Searching for the best lower bound from a fixed number of operators: two C–N π bonds and one lone pair of the molecule N#[C][GaH][F]

The molecule CHFGaN (SMILES N#[C][GaH][F]). It lies in the xy plane. Bond lengths in Å: N–C 1.15. We keep 6 electrons in 5 localized RHF/def2-SVP orbitals, and freeze the other 48. Filled in the mean field: 1 = sp(N), 2 = π(N–C), 3 = πz(N–C). Empty: 4 = πz*(N–C), 5 = π*(N–C).

Let a_p and b_p remove an up and a down electron from orbital p, and E_pq = a_p†a_q + b_p†b_q. Then H = Σ h_pq E_pq + ½ Σ (pq|rs) (E_pq E_rs − δ_qr E_ps) is defined by these rounded integrals, with h_pq = h_qp and (pq|rs) = (qp|rs) = (rs|pq). Any others are set to zero. That can drop small repulsion integrals, apart from their mean field, which we add to h. With that and the rounding, this H is only a model of the active space. Energies are in millihartree.
h11 = −3204, h22 = −2870, h33 = −2848, h44 = −2524, h55 = −2507, h25 = −383, h34 = −387
(11|11) = 762, (11|22) = 478, (11|33) = 470, (11|44) = 507, (11|55) = 502, (22|22) = 524, (22|33) = 478, (22|44) = 491, (22|55) = 529, (33|33) = 517, (33|44) = 526, (33|55) = 488, (44|44) = 566, (44|55) = 521, (55|55) = 566
(12|12) = 37, (13|13) = 36, (14|14) = 57, (15|15) = 55, (23|23) = 21, (24|24) = 15, (25|25) = 153, (34|34) = 152, (35|35) = 15, (45|45) = 22
(11|25) = 167, (11|34) = 167, (22|25) = 36, (22|34) = 33, (33|25) = 28, (33|34) = 32, (44|25) = 24, (44|34) = 26, (55|25) = 20, (55|34) = 20
(12|15) = 42, (13|14) = 42, (23|24) = 2, (23|35) = 2, (23|45) = 19, (24|35) = 15, (25|34) = 122

E₀ is the lowest energy of this finite-basis H for 6 electrons with total spin 0. ⟨H⟩ is linear in the moments γ_pq = ⟨E_pq⟩ and Γ(pq|rs) = ⟨E_pq E_rs⟩ − δ_qr γ_ps, the spin-free one- and two-electron reduced density matrices (RDMs). As H is real, we can take the state to be real, with γ_pq = γ_qp and Γ(pq|rs) = Γ(rs|pq) = Γ(qp|sr). Minimizing ⟨H⟩ over all values of the moments that meet a chosen set of necessary conditions is a semidefinite program, and gives a lower bound (the variational 2-RDM method, or bootstrap).

Our operators are the excitations E_pq, the triplet excitations M_pq = √6 b_p†a_q, the singlet pairs S_pq = b_q a_p + b_p a_q, the triplet pairs T_pq = √6 a_q a_p, the hole pairs S† and T†, and c_p = √2 a_p and c†. The square roots only clear fractions. Averaging a state over all directions of its spin leaves γ and Γ unchanged, so we always do so, for trial states too. Then γ and Γ determine the averages of our operators' products. Normal ordering gives
⟨E_pq†E_rs⟩ = δ_pr γ_qs + Γ(qp|rs)
⟨M_pq†M_rs⟩ = 3δ_pr γ_qs − Γ(qp|rs) − 2Γ(qs|rp)
⟨S_pq†S_rs⟩ = Γ(pr|qs) + Γ(ps|qr)
For holes, add 2δ_pq w_rs + 2δ_rs w_pq − δ_ps w_rq − δ_rq w_ps to each Γ(pq|rs), where w = δ − γ.

The N-representability conditions that we impose are:
- Sum rules, two for the number of electrons and one for the total spin: Σ γ_pp = 6, Σ_r Γ(pq|rr) = 5γ_pq and Σ_r Γ(pr|rq) = −γ_pq.
- Box bounds: 0 ≤ γ_pp ≤ 2, 0 ≤ Γ(pp|qq) ≤ 4, and any other γ is within ±1 and Γ within ±2.
- ⟨A†A⟩ ≥ 0 for each single operator A above.
- The square O†O has ⟨O†O⟩ ≥ 0 for every real combination O of the operators in a chosen basis, so that their moment matrix ⟨A†B⟩ is positive semidefinite. It has a block for each type of operator, and the constant 1 counts as type E. Complete blocks give the P (S, T), Q (S†, T†) and G (E, M) conditions.

This H is small enough to diagonalize, so we do that first. To make a trial state, we take the main kets of the exact lowest state, and optimize and round their amplitudes. This trial state, which we don't normalize, gives an upper bound. In its kets, pq creates the singlet pair a_p†b_q† + a_q†b_p†, and pp creates a_p†b_p†.
ψ = 100|11 22 33⟩ − 13|11 22 44⟩ − 13|11 33 55⟩ − 6|11 25 34⟩ + 4|11 44 55⟩ − 4|22 33 44⟩ − 4|22 33 55⟩ + 3|11 23 45⟩ − 2|11 22 55⟩ − 2|11 33 44⟩
Its energy is U ≈ −10604.170, and its correlation energy, counted from its first ket, is 79. The orbitals hold 1.99, 1.94, 1.94, 0.06 and 0.06 electrons, each rounded separately. By the gap we mean U minus the lower bound, and by a gain or loss a rise or fall of the lower bound. We also solve with complete blocks beforehand, and use that bound and E₀ to judge our progress and decide when to stop.

We start with the operators that come nearest to annihilating ψ, those whose ⟨A†A⟩ in ψ is under 0.1 times its average over all states with this number and spin:
Block E: all but the constant, E11, E22, E25, E33, E34, E41, E42, E43, E51, E52 and E53
Block M: all but M21, M31, M41, M42, M43, M51, M52 and M53
Block S: all but S11, S12, S13, S22, S23 and S33
Block S†: all but S25†, S34†, S44†, S45† and S55†
Block T: all but T12, T13 and T23
Block T†: all but T24†, T35† and T45†
Block c: c4, c5
Block c†: c1†, c2†, c3†
The bound is then −11971.

We may add 9 operators, and want the smallest gap. We first choose them greedily. At each step we look for single operators or small groups that would rule out the current minimizer, and shortlist them, mainly by cheap estimates that use ψ. We try each candidate by solving again, and keep the one that raises the bound most per operator. Those that we show or work through are picked afterwards: the winner, and a sample that favours large gains and violations. Choices are made before rounding, and ties or very near ties are broken arbitrarily. Gains, losses and computed bounds follow from the rounded gaps, so a very small gain or loss shows as zero. Moments, matrix entries, weights and other diagnostics are each rounded from unrounded values, so they can disagree in the last digits, or show as zero when small. Numbers are computed in floating point unless they are called proved. Proved bounds are rounded outwards, and the windows between them come from the printed numbers, as do percentages. By the minimizer we mean the optimal moments, taken near their analytic centre if they aren't unique.

The dual solution is a certificate: it writes ⟨H⟩ as the bound plus nonnegative terms, such as weighted squares. A term's slack is its value in ψ, so the slacks add up to the gap and show where the bound, or ψ, falls short. In a tight certificate, an operator's square can therefore have a large weight only if the operator nearly annihilates ψ. A certificate's split into squares isn't unique, so squares that we quote in different places can come from different splits.

Step 1. The gap is 1367. We try 33 candidates, and show 10.
Slack in each block or other part of the certificate, leaving out any that rounds to zero: box bounds 1290, single operators 19, E 13, M 23, S 1, S† 9, T 10, T† 2.
Terms with most slack, taking at most one from each block: 244(2 + Γ(25|34)) has 416; 153(2 + Γ(25|25)) has 267.
(a) The minimizer has Γ(25|25) = −2 (−0.25 in ψ; coefficient 153 in ⟨H⟩, counting every term with this moment) and Γ(24|35) = −2 (0.06 in ψ; coefficient 30 in ⟨H⟩). For A = M25, B = M34 and C = M52,
⟨A†A⟩ = 3γ55 − 2Γ(22|55) − Γ(25|52) = 0
⟨A†B⟩ = −2Γ(23|45) − Γ(25|43) = 0, ⟨B†B⟩ = 3γ44 − 2Γ(33|44) − Γ(34|43) = 0
⟨A†C⟩ = −3Γ(25|25) = 6, ⟨B†C⟩ = −2Γ(24|35) − Γ(25|34) = 6, ⟨C†C⟩ = 3γ22 − 2Γ(22|55) − Γ(25|52) = 6
So O = A + B − C has ⟨O†O⟩ = −18, against 4.2 in ψ.
Adding M52 would constrain Γ(25|34), Γ(25|25) and Γ(24|35), whose box-bound terms have slack 416 + 267 + 62 = 745. It gains 345.
(b) The minimizer has Γ(25|34) = −2 (−0.29 in ψ; coefficient 244 in ⟨H⟩), Γ(24|35) = −2 (0.06 in ψ; coefficient 30 in ⟨H⟩), γ33 = 2, γ44 = 0, Γ(22|44) = 0, Γ(24|42) = 0, Γ(33|55) = 0 and Γ(35|53) = 0. For O = M24 − 0.6 M53,
⟨O†O⟩ = [3γ44 − 2Γ(22|44) − Γ(24|42)] + 0.36[3γ33 − 2Γ(33|55) − Γ(35|53)] + 1.2[Γ(24|35) + 2Γ(25|34)] = 0.00 + 2.16 − 7.20 = −5.04, against 1.5 in ψ.
Adding M53 would constrain Γ(25|34), Γ(24|35) and Γ(35|35), whose box-bound terms have slack 416 + 62 + 29 = 507. It gains 220.
(c) The minimizer has Γ(24|24) = −2 (−0.04 in ψ; coefficient 15 in ⟨H⟩), Γ(14|14) = −2 (−0.08 in ψ; coefficient 57 in ⟨H⟩), γ11 = 2, γ22 = 2, Γ(11|11) = 2, Γ(12|12) = 0, Γ(22|22) = 2 and Γ(44|44) = 0. For O = S11† + S22† + S44†,
⟨O†O⟩ = [4 − 4γ11 + 2Γ(11|11)] + [4 − 4γ22 + 2Γ(22|22)] + [4 − 4γ44 + 2Γ(44|44)] + 4Γ(12|12) + 4Γ(14|14) + 4Γ(24|24) = 0.00 + 0.00 + 4.00 + 0.00 − 8.00 − 8.00 = −12.00, against 3.5 in ψ.
Adding S44† would constrain Γ(34|34), Γ(14|14) and Γ(24|24), whose box-bound terms have slack 265 + 110 + 29 = 404. It gains 399.
Gains from other candidates: E51 → 86; E53 → 85; M42 → 220; S33 → 241; S44† and S55† → 780; S55† → 396; T23 → 4.
We keep S44†, which puts a singlet pair into πz*(N–C). To see why S33† and S44† go together, note that S33†|11 22 44⟩ = S44†|11 22 33⟩. These kets have amplitudes −13 and 100 in ψ, so they cancel in S33† + 0.13 S44†. Its square averages to 0.0036 in ψ, against 0.071 for S33† alone. The new certificate has S44† in the square of S33† + 0.38 S11† + 0.33 S44† + 0.1 S22†, with weight 116, and its cross terms with S44† supply all of the coefficient 152 of Γ(34|34) in ⟨H⟩.

Step 2. The gap is 968. We try 39 candidates, and show 10.
Terms with most slack: 244(2 + Γ(25|34)) has 416; 153(2 + Γ(25|25)) has 267.
(a) The minimizer has Γ(15|15) = −2 (−0.08 in ψ; coefficient 55 in ⟨H⟩), γ11 = 1.85, γ55 = 0.15 and Γ(15|51) = −0.02. For O = E15 + 0.7 E51,
⟨O†O⟩ = [γ55 + Γ(15|51)] + 0.49[γ11 + Γ(15|51)] + 1.4Γ(15|15) = 0.13 + 0.90 − 2.80 = −1.77, against 0.85 in ψ.
Adding E51 would constrain Γ(15|15), whose box-bound term has slack 106. It gains 80.
(b) The minimizer has Γ(13|14) = −0.144 (0.00 in ψ; coefficient 84 in ⟨H⟩), Γ(11|44) = 0.34 (0.12 in ψ), γ44 = 0.24, Γ(11|33) = 3.43, Γ(13|31) = −1.67 and Γ(14|41) = −0.12. For O = M14 − 0.8 M31,
⟨O†O⟩ = [3γ44 − 2Γ(11|44) − Γ(14|41)] + 0.64[3γ11 − 2Γ(11|33) − Γ(13|31)] + 4.8Γ(13|14) = 0.16 + 0.23 − 0.69 = −0.30, against 0.12 in ψ.
Adding M31 gains 4.
(c) The minimizer has Γ(25|25) = −2 (−0.25 in ψ; coefficient 153 in ⟨H⟩), γ22 = 1.92, Γ(11|11) = 1.71, Γ(12|12) = 0.00, Γ(22|22) = 1.84 and Γ(55|55) = 0.12. For O = S11† + S22† + S55†,
⟨O†O⟩ = [4 − 4γ11 + 2Γ(11|11)] + [4 − 4γ22 + 2Γ(22|22)] + [4 − 4γ55 + 2Γ(55|55)] + 4Γ(12|12) + 4Γ(15|15) + 4Γ(25|25) = 0.02 + 0.00 + 3.64 + 0.00 − 8.00 − 8.00 = −12.34, against 2.6 in ψ.
Adding S55† would constrain Γ(25|25), Γ(15|15) and Γ(35|35), whose box-bound terms have slack 267 + 106 + 29 = 402. It gains 381.
Gains from other candidates: E34 and E52 → 316; M52 → 327; M53 → 215; S11, S22 and S33 → 348; S23 → 110; T24†, T35† and T45† → 11; c3 → 0.
We keep S55†, which puts a singlet pair into π*(N–C). The new certificate has S55† in the square of S22† + 0.38 S55† + 0.36 S11† + 0.1 S33† + …, with weight 102, and its cross terms with S55† supply all of the coefficient 153 of Γ(25|25) in ⟨H⟩.

In tables, O combines the new operators, and perhaps some already in the basis, so that its square has a negative average at the minimizer.

Steps 3 to 7, showing only what we keep:
step | gap | add | O | ⟨O†O⟩ | in ψ | gain
3 | 587 | M42 | M35 − 0.7 M42 | −6.0 | 2.1 | 161
4 | 426 | T45† | T23† − 0.6 T45† | −3.3 | 1.6 | 184
5 | 242.4 | E25, E34, E43 | E25 + 0.8 E43 + 0.7 E34 | −2.2 | 0.72 | 166.5
6 | 75.9 | E52 | E34 + 0.9 E25 + 0.5 E52 + 0.4 E43 | −0.60 | 0.17 | 52.4
7 | 23.46 | S45† | S23† + 0.4 S45† | −0.36 | 0.15 | 12.97

With 9 operators added, the bound is −10614.66 and the gap is 10.49.

Later choices can make earlier ones redundant, so we next try swaps. We take out each of the added operators in turn, try up to 20 likely others in its place, and list the best of them. For up to seven rounds we make the best swap, unless it gains very little. After the first round, a table may show only the best swap and a random sample of the others.

Swap 1. The gap is 10.49.
take out | gap without it | put in | gap then
E25 | 95.6 | S25† | 92.1
E34 | 97.5 | S34† | 92.0
E43 | 74.1 | S34† | 71.4
E52 | 73.5 | S25† | 70.7
M42 | 10.51 | S34† | 9.96
S44† | 135.8 | M41 | 33.9
S45† | 23.46 | M43 | 17.22
S55† | 158.4 | M51 | 59.8
T45† | 10.49 | S34† | 9.95
Without T45†, the minimizer has Γ(13|14) = −0.030 (0.000 in ψ; coefficient 84 in ⟨H⟩), Γ(11|11) = 1.965 (1.994 in ψ), γ11 = 1.977, γ33 = 1.930, γ44 = 0.083, Γ(33|44) = 0.046 and Γ(34|43) = 0.009. For O = S11† + 0.8 S34†,
⟨O†O⟩ = [4 − 4γ11 + 2Γ(11|11)] + 0.64[2 − γ33 − γ44 + Γ(33|44) + Γ(34|43)] + 3.2Γ(13|14) = 0.022 + 0.027 − 0.096 = −0.047, against 0.040 in ψ.
We swap T45† for S34†.

Swap 2. The gap is 9.95.
take out | gap without it | put in | gap then
E25 | 106.3 | T45† | 93.4
E43 | 76.8 | T45† | 71.4
E52 | 76.1 | S25† | 72.2
M42 | 9.96 | E11 | 8.95
S34† | 10.49 | E11 | 10.01
S45† | 20.35 | M43 | 15.30
Without M42, the minimizer has Γ(11|25) = −0.28 (0.00 in ψ; coefficient 334 in ⟨H⟩). For A = E25, B = E43, C = E52 and D = E11,
⟨A†A⟩ = γ55 + Γ(25|52) = 0.091
⟨A†B⟩ = Γ(25|34) = −0.306, ⟨B†B⟩ = γ33 + Γ(34|43) = 1.95
⟨A†C⟩ = Γ(25|25) = −0.302, ⟨B†C⟩ = Γ(25|43) = 0.09, ⟨C†C⟩ = γ22 + Γ(25|52) = 1.94
⟨A†D⟩ = Γ(11|25) = −0.28, ⟨B†D⟩ = Γ(11|34) = −0.25, ⟨C†D⟩ = Γ(11|25) = −0.28, ⟨D†D⟩ = γ11 + Γ(11|11) = 3.96
So O = A + 0.2B + 0.2C + 0.1D has ⟨O†O⟩ = −0.027, against 0.060 in ψ.
We swap M42 for E11.

Swap 3. The gap is 8.95.
Slack by part: E 4.1, M 2.2, S† 2.3, T† 0.4.
take out | gap without it | put in | gap then
E34 | 111.3 | T45† | 92.5
E52 | 82.7 | T45† | 72.7
S34† | 10.03 | 1 | 8.91
S44† | 160.2 | M41 | 57.0
S55† | 156.8 | M51 | 56.9
We swap S34† for the constant.

Swap 4. The gap is 8.91.
Terms with most slack: the square of M45 − 0.89 M54 + 0.79 M32 − 0.66 M23 + … with weight 10 has 1.6; the square of E25 + 0.96 E34 + 0.28 E52 − 0.31 + … with weight 194 has 1.5.
take out | gap without it | put in | gap then
1 | 10.03 | S25† | 8.93
E11 | 10.06 | S25† | 8.99
E25 | 113.0 | T45† | 94.0
E34 | 111.8 | T45† | 93.5
E43 | 82.5 | T45† | 72.5
E52 | 81.8 | T45† | 72.1
S44† | 160.7 | E41 | 55.9
S45† | 73.4 | S23 | 16.74
S55† | 157.0 | E51 | 55.8
These swaps would gain very little, if anything, so we stop.

A greedy search favours the blocks that it has already opened. So for each block that lacks more than 5 operators at the start, we also try filling it first, and using the others only once it stops gaining. In both stages we undo any last steps that gain little per operator. These are the operators picked, with the gap after each:
Block E first: E25, E34, E43 and E52 → 372; E41 → 277.7; E53 → 191.5; E51 → 112.4; E42 → 80.8; E11 → 63.5.
Block M first: M52 → 1022; M43 → 787; M42 → 585; M51 → 499; M41 → 419; M53 → 363; M31 → 314; M21 → 262.5; T45† → 223.8.
Block S first: S22 → 1123; S33 → 908; S11 → 661; S23 → 553; T45† → 262.1; E25, E34, E43 and E52 → 36.0.
We also try a beam search, with a tighter shortlist. It extends each basis by only its most promising candidates, and keeps the best four such bases of each size, counting those with equal gaps as one. It picks these, with the gap after each: S44† and S55† → 587; E25, E34 and E43 → 165.0; E52 → 76.2; S45† → 10.51; E11 → 10.03; the constant → 8.91.

We can also work downwards, by completing blocks and then repeatedly dropping the new operators that the certificate needs least, until few enough are left:
blocks completed | new operators | gap with them all | left after pruning | gap
all | 42 | 3.40 | 1, E25, E34, E43, E52, M43, M52, S44†, S55† | 12.85
We also try completing block E, but even that doesn't beat the greedy choice, so we don't prune it.

The best choice that we kept is the constant, E11, E25, E34, E43, E52, S44†, S45† and S55†, with a gap of 8.91 against the greedy 10.49. It has 7 operators in common with the greedy choice.

Completing every block, which gives all of P, Q and G, would leave a gap of 3.40. Adding the T1 and T2 conditions as well, ⟨O†O + OO†⟩ ≥ 0 for every cubic O, would leave 1.348.

The sum-of-squares certificate for the conditions that we chose, rounded to rational numbers and verified in exact arithmetic, proves E₀ ≥ −10613.09. These are some of its main squares:
weight | operator | slack
234 | E25 + 0.6 E34 + 0.23 E52 − 0.25 + … | 1.3
168 | S11† + 0.16 S33† + 0.16 S22† + 0.08 S44† + … | 0.6
146 | E34 + 0.15 E43 + 0.14 E52 − 0.15 + … | 0.7
94 | S23† + 0.16 S45† + 0.06 S24† + … | 0.4
53 | S22† + 0.16 S55† + 0.11 S33† + 0.03 S44† | 0.3
51 | S33† + 0.16 S44† + … | 0.3
Note that E25|11 33 55⟩ = E52|11 22 33⟩. These kets have amplitudes −13 and 100 in ψ, so they cancel in E25 + 0.13 E52. Its square averages to 0.044 in ψ, against 0.077 for E25 alone.
Note that S11†|22 33 44⟩ = S44†|11 22 33⟩. These kets have amplitudes −4 and 100 in ψ, so they cancel in S11† + 0.04 S44†. Its square averages to 0.0061 in ψ, against 0.012 for S11† alone.
Note that E34|11 25 34⟩ = 2 E52|11 22 33⟩ and E34|11 23 45⟩ = −E52|11 22 33⟩. In ψ, |11 25 34⟩, |11 23 45⟩ and |11 22 33⟩ have amplitudes −6, 3 and 100, so they cancel in E34 + 0.15 E52. Its square averages to 0.033 in ψ, against 0.077 for E34 alone.

With the trial state, we have proved −10613.09 ≤ E₀ ≤ −10604.16, a window of 8.93, or 11% of ψ's correlation energy. Our earlier diagonalization gave E₀ ≈ −10604.83, so the lower bound is off by 8.26 and the upper by 0.67.